Replacing the long-range repulsion in an acyclic C₁₂H₁₄ non-Kekulé diradical by a short-range lower bound

The molecule is C₁₂H₁₄, with the SMILES [CH2]C=CC(=CC=C)C(C=C)=C[CH2]. Its 12 carbons, numbered in that order, have one π orbital each, and the 11 bonds are 1–2–…–7, 8–9–10, 11–12, 4–8 and 8–11. The Hamiltonian is H = −t Σ hᵢⱼ + U Σ nᵢ↑nᵢ↓ + Σ Vᵢⱼ(nᵢ − 1)(nⱼ − 1), where hᵢⱼ = Σσ (c†ᵢσ cⱼσ + h.c.) hops along a bond. Here t = 2.4 eV and U = 11.26 eV. The geometry is idealized as flat, with bonds of 1.4 Å and 120° angles; 1–2–3–4, 2–3–4–8, 8–4–5–6, 3–4–8–9, 4–5–6–7, 4–8–9–10 and 4–8–11–12 are trans. The last sum has each pair of atoms once. At r Å apart, Vᵢⱼ is Ohno's form U/√(1 + (Ur/14.4)²) rounded to 0.01 eV, which at the shortest distances gives 7.59 eV at 1.40 Å, 5.25 eV at 2.425 Å and 4.68 eV at 2.80 Å.

E₀ is the lowest energy of this finite Pariser–Parr–Pople model with 12 π electrons. How much of the repulsion can a short-range model keep, while staying below it as an operator?

Bounds are rounded outwards (lower ones down, upper ones up), and the uniform repulsion W is rounded down. Errors come from the printed numbers.

Up to one-body terms the repulsion is ½Σᵢⱼ Vᵢⱼnᵢnⱼ, with Vᵢᵢ = U. Some of its rows are:
atom 1: 11.26, 7.59, 5.25, 3.67, 3.28, 3.67, 2.87, 2.87, 2.31, 1.95, 2.77, 2.20
atom 2: 7.59, 11.26, 7.59, 5.25, 4.68, 5.25, 3.67, 3.67, 2.87, 2.31, 3.28, 2.51
atom 3: 5.25, 7.59, 11.26, 7.59, 5.25, 4.68, 3.28, 5.25, 3.67, 2.87, 4.68, 3.28
atom 4: 3.67, 5.25, 7.59, 11.26, 7.59, 5.25, 3.67, 7.59, 5.25, 3.67, 5.25, 3.67
atom 8: 2.87, 3.67, 5.25, 7.59, 5.25, 3.67, 2.87, 11.26, 7.59, 5.25, 7.59, 5.25
atom 9: 2.31, 2.87, 3.67, 5.25, 4.68, 3.28, 2.77, 7.59, 11.26, 7.59, 5.25, 4.68

Put xᵢ = nᵢ − 1, so that Σxᵢ = 0; all eigenvalues below are on such neutral vectors. If V − W is positive semidefinite on them, dropping ½x·(V − W)x can only lower the energy. This is Onsager's argument, and it leaves the repulsion W and a one-body potential. The simpler model's ground state, tried in the full H, also gives an upper bound. A uniform on-site W can be as large as V's least eigenvalue, 1.748 eV, whose charge pattern is (0.02, −0.11, 0.29, −0.56, 0.29, −0.11, 0.02, 0.55, −0.29, 0.09, −0.29, 0.09). With W = 1.74 eV, the dropped term's mean in H's numerical ground state is spread over V's eigenvectors as follows.

eigenvalue v | ⟨x²⟩ along it | ½(v − 1.74)⟨x²⟩
1.748 | 0.6496 | 0.003
2.459 | 0.5934 | 0.213
2.481 | 0.5900 | 0.219
3.079 | 0.5957 | 0.399
3.498 | 0.5119 | 0.450
4.951 | 0.3320 | 0.533
5.329 | 0.3638 | 0.653
8.753 | 0.0936 | 0.328
10.248 | 0.1931 | 0.821
13.188 | 0.0655 | 0.375
19.853 | 0.0400 | 0.362

A small semidefinite program then chooses, for each of three ranges, a W that is positive semidefinite on neutral vectors and makes that mean nearly least, and V − W ⪰ 0 is checked exactly after rounding. The table has one entry of each symmetry class where some W isn't 0.

atom or pair | V | W on-site | W up to one bond | W up to two bonds
1 | 11.26 | 5.10 | 6.23 | 8.12
2 | 11.26 | 1.05 | 4.15 | 5.83
3 | 11.26 | 3.05 | 3.70 | 5.37
4 | 11.26 | 0.67 | 3.81 | 5.62
8 | 11.26 | 1.66 | 4.04 | 6.35
9 | 11.26 | 1.73 | 5.15 | 5.50
10 | 11.26 | 3.90 | 5.84 | 5.75
1–2 | 7.59 | 0 | 1.93 | 3.72
2–3 | 7.59 | 0 | 1.07 | 2.54
3–4 | 7.59 | 0 | 1.07 | 2.10
4–8 | 7.59 | 0 | 1.09 | 2.67
8–9 | 7.59 | 0 | 1.31 | 2.63
9–10 | 7.59 | 0 | 2.57 | 2.45
1–3 | 5.25 | 0 | 0 | 1.56
2–4 | 5.25 | 0 | 0 | 0.36
3–5 | 5.25 | 0 | 0 | 0.32
3–8 | 5.25 | 0 | 0 | 0.67
4–9 | 5.25 | 0 | 0 | 0.63
8–10 | 5.25 | 0 | 0 | 0.79
9–11 | 5.25 | 0 | 0 | 0.58

Each interacting model's energy is certified by Barta's inequality in Lieb's cone of spin-reflection-positive states, in about 6.4 s. The best determinant found, with Sᶻ = 1, gives −22.352 eV, which is 1.400 eV above the last row's upper bound. Errors are measured from that bound, as shares of this correlation energy.

W | largest eigenvalue of V − W | dropped term's mean in H's state | Σ⟨nᵢ↑nᵢ↓⟩ in the simpler model | E₀ ≥ | E₀ ≤ | lower bound's error
none (Hartree) | 19.85 | 7.861 | degenerate | −33.645 | – | 707%
uniform on-site | 18.11 | 4.356 | 2.51 | −28.977 | −22.617 | 373%
on-site | 17.20 | 2.875 | 2.29 | −27.155 | −23.050 | 243%
up to one bond | 12.13 | 1.510 | 2.18 | −25.417 | −23.565 | 119%
up to two bonds | 9.34 | 0.953 | 2.12 | −24.768 | −23.679 | 73%
all of V | 0.00 | 0.000 | 2.01 | −23.753 | −23.752 | –

Cutting V off in the fluctuations x, while keeping the one-body potential, isn't safe. Taking U alone or U and the bonds' Vᵢⱼ as W leaves least eigenvalues of −9.51 and −11.14 eV in V − W, and gives energies of about −13.584 and −25.825 eV, the first of which is above E₀.